Ground-state conditions on ⟨XX⟩ for the spin-1/2 XYZ model in a field on the stacked prismatic pentagonal lattice, J = (1, 1, 1, 1, 1), η = 0.8, Δ = −0.3, h = 2

Spins 1/2 with Pauli matrices X, Y, Z sit on the infinite stacked prismatic pentagonal lattice (identical layers directly above each other). Its 3D cell has three sites (A, B1, B2), and B2(−1,0,0) is B2 shifted by (−1,0,0) cells. Each cell's eight bonds form five symmetry classes:
class 1, J₁ = 1: B1–B2, B1–B2(−1,0,0) (in a layer, making chains)
class 2, J₂ = 1: A–B1, A–B2(0,−1,0) (in a layer, making three-site paths)
class 3, J₃ = 1: A–A(1,0,0) (in a layer, making chains)
class 4, J₄ = 1: B1–B1(0,0,1), B2–B2(0,0,1) (between layers, making chains)
class 5, J₅ = 1: A–A(0,0,1) (between layers, making chains)
H = Σ J (XᵢXⱼ + η YᵢYⱼ + Δ ZᵢZⱼ) − h Σ Zᵢ counts each bond once, with η = 0.8, Δ = −0.3 and h = 2. Bound x₄, the mean of ⟨XX⟩ over the class-4 bonds, from both sides, for every periodic state that has the least energy per site, e.

Bounds and ranges are rounded outwards (lower ends down, upper ends up). Widths and percentages come from the printed numbers.

Let x₁, x₂, x₃, x₄, x₅ be the means of ⟨XX⟩ over each class, y₁, y₂, y₃, y₄, y₅ those of ⟨YY⟩ over each class, z₁, z₂, z₃, z₄, z₅ those of ⟨ZZ⟩ over each class and m(A), m(B) those of ⟨Z⟩ over each letter's sites. Then e = (2/3)x₁ + (2/3)x₂ + (1/3)x₃ + (2/3)x₄ + (1/3)x₅ + (8/15)y₁ + (8/15)y₂ + (4/15)y₃ + (8/15)y₄ + (4/15)y₅ − 0.2 z₁ − 0.2 z₂ − 0.1 z₃ − 0.2 z₄ − 0.1 z₅ − (2/3)m(A) − (4/3)m(B). A ground state is stationary, ⟨[H, O]⟩ = 0 for any local O. It is also stable, ⟨P†[H, P]⟩ ≥ 0, as no local operator P can lower its energy (Bratteli–Kishimoto–Robinson). Both conditions are linear in the state, so they survive averaging over symmetries.

Call B1 site 0 and its neighbours B2, B2(−1,0,0), A, B1(0,0,1), B1(0,0,−1) sites 1 to 5. Then
  [H, X₀]/2i = −2Y₀ − 0.3 Y₀Z₁ − 0.3 Y₀Z₂ − 0.3 Y₀Z₃ − 0.3 Y₀Z₄ − 0.3 Y₀Z₅ − 0.8 Z₀Y₁ − 0.8 Z₀Y₂ − 0.8 Z₀Y₃ − 0.8 Z₀Y₄ − 0.8 Z₀Y₅
  [H, Y₀]/2i = 2X₀ + 0.3 X₀Z₁ + 0.3 X₀Z₂ + 0.3 X₀Z₃ + 0.3 X₀Z₄ + 0.3 X₀Z₅ + Z₀X₁ + Z₀X₂ + Z₀X₃ + Z₀X₄ + Z₀X₅
For P = aX₀ + ibY₀, stability reads a²(2m(B) + 0.6 z₁ + 0.3 z₂ + 0.6 z₄ − 1.6 y₁ − 0.8 y₂ − 1.6 y₄) + 2ab(−2 − 1.2 m(B) − 0.3 m(A)) + b²(2m(B) + 0.6 z₁ + 0.3 z₂ + 0.6 z₄ − 2x₁ − x₂ − 2x₄) ≥ 0 for all real a and b. In particular a = ±b gives 1.6 m(B) + 1.2 z₁ + 0.6 z₂ + 1.2 z₄ − 1.6 y₁ − 0.8 y₂ − 1.6 y₄ − 2x₁ − x₂ − 2x₄ − 4 − 0.6 m(A) ≥ 0 and 6.4 m(B) + 1.2 z₁ + 0.6 z₂ + 1.2 z₄ − 1.6 y₁ − 0.8 y₂ − 1.6 y₄ − 2x₁ − x₂ − 2x₄ + 4 + 0.6 m(A) ≥ 0.

Any state bounds e from above. These repeat a unit along the given cell vectors, perhaps with commuting or disjoint gates on top, so that interval arithmetic can evaluate them on the infinite lattice.
optimized unit | repeated by | e ≤
six unentangled spins | (1,0,0) (0,1,1) (0,0,2) | −2.9077
six spins with 16 commuting gates exp(−iθSᶻSᶻ), one a bond, in local axes | (1,0,0) (0,1,1) (0,0,2) | −2.9111
one 12-site cluster | (1,0,2) (1,0,−2) (0,1,1) | −2.9100
one 12-site cluster joined by three 4-site gates | (1,0,2) (1,0,−2) (0,1,1) | −2.9114

The matrix ⟨P†Q⟩ over any list of operators is positive semidefinite in every state. A ground state averaged over symmetries keeps its energy, so entries can be equated under translations and 8 point operations, and many vanish or coincide by spin symmetries and time reversal. Optimizing over the remaining entries, or moments, is a semidefinite program, whose dual certificate is verified in interval arithmetic. Lists are centred on A and B1, with 1 included, and reach is the sum of an operator's sites' distances from the centre, in bonds. This positivity uses X, Y, Z to reach 2 (81+63); H's own bond strings to reach 1 (18+15); other Pauli strings on bonds to reach 1 (36+30). Stability uses X, Y, Z to reach 1 (21+18); bond strings to reach 1 (54+45). The equations come from those short products O of two listed operators whose commutator needs no new moment. Each row minimizes and maximizes x₄, and also e where no trial energy is assumed.
row | constraints | moments | equations | x₄ | width, of the possible 2 | e | seconds for x₄
1 | positivity, and e at most the unentangled state's | 503 | 0 | −0.880 to −0.035 | 42% | ≥ −3.0312 | 0.5
2 | positivity, and e at most the best trial state's | 503 | 0 | −0.877 to −0.044 | 42% | ≥ −3.0312 | 0.6
3 | positivity and stationarity, with no trial state | 503 | 19 | −0.961 to 0.985 | 97% | −3.0288 to 3.1960 | 0.5
4 | row 3, and stability for P on one site | 503 | 19 | −0.816 to 0.108 | 46% | −3.0288 to −1.3592 | 0.6
5 | row 3, and stability for sums of one-site operators | 503 | 19 | −0.697 to 0.063 | 38% | −3.0288 to −2.1885 | 0.6
6 | row 5, with bond strings in those sums | 1125 | 70 | −0.680 to 0.024 | 35% | −3.0288 to −2.6661 | 3
7 | row 6 without stationarity | 1125 | 0 | −0.709 to 0.069 | 39% | −3.0305 to −2.6631 | 3
8 | row 6, and e at most the best trial state's | 1125 | 70 | −0.680 to −0.102 | 29% | ≥ −3.0288 | 3
9 | row 8 with longer lists | 3199 | 70 | −0.614 to −0.191 | 21% | ≥ −2.9578 | 33

Row 9 takes products of spins two steps apart to reach 2 (315+225) for positivity. The trial energy alone (row 2) leaves a window of 0.833, stability and stationarity alone (row 6) leave 0.704, and together (row 8) they leave 0.578. With no wavefunction at all, the conditions prove e ≤ −2.6661, which is weaker than even the unentangled state.

The rows' certificates aren't printed. Row 9 gives the best lower bound on e, and a trial state the best upper one. So −2.9578 ≤ e ≤ −2.9114, which is 0.0037 to 0.0501 below the unentangled state's −2.9077. Diagonalizing 15 sites with periods (2,0,−1) (1,0,2) (0,1,1) gives an uncertified −2.8244, which the upper bound rules out for the infinite lattice.
The result is −0.614 ≤ x₄ ≤ −0.191, from row 9. The unentangled state has −0.531, and the best trial state has −0.540. Row 8 also bounds other symmetry-averaged means:
mean | proved range
x₁ | −0.668 to 0.058
x₂ | −0.642 to −0.009
x₃ | −0.735 to 0.294
XX on A–B1(0,0,1) (2 steps apart) | 0.004 to 0.651
XX on A–A(1,0,1) (2 steps apart) | −0.316 to 0.741
XX on A–B2(0,0,1) (3 steps apart) | −0.511 to 0.145

At other fields, row 6 needs no trial state to give:
h | x₄ | e | width of e's range, relative to its lower end
0.5 | −0.989 to 0.735 | −2.4393 to −0.4746 | 81%
1 | −0.935 to 0.383 | −2.5550 to −1.2168 | 52%
1.5 | −0.827 to 0.154 | −2.7551 to −2.0140 | 27%
2.5 | −0.499 to −0.025 | −3.3555 to −3.2484 | 3.2%
3 | −0.127 to −0.025 | −3.8143 to −3.8014 | 0.34%
4 | −0.034 to −0.021 | −4.8072 to −4.8047 | 0.052%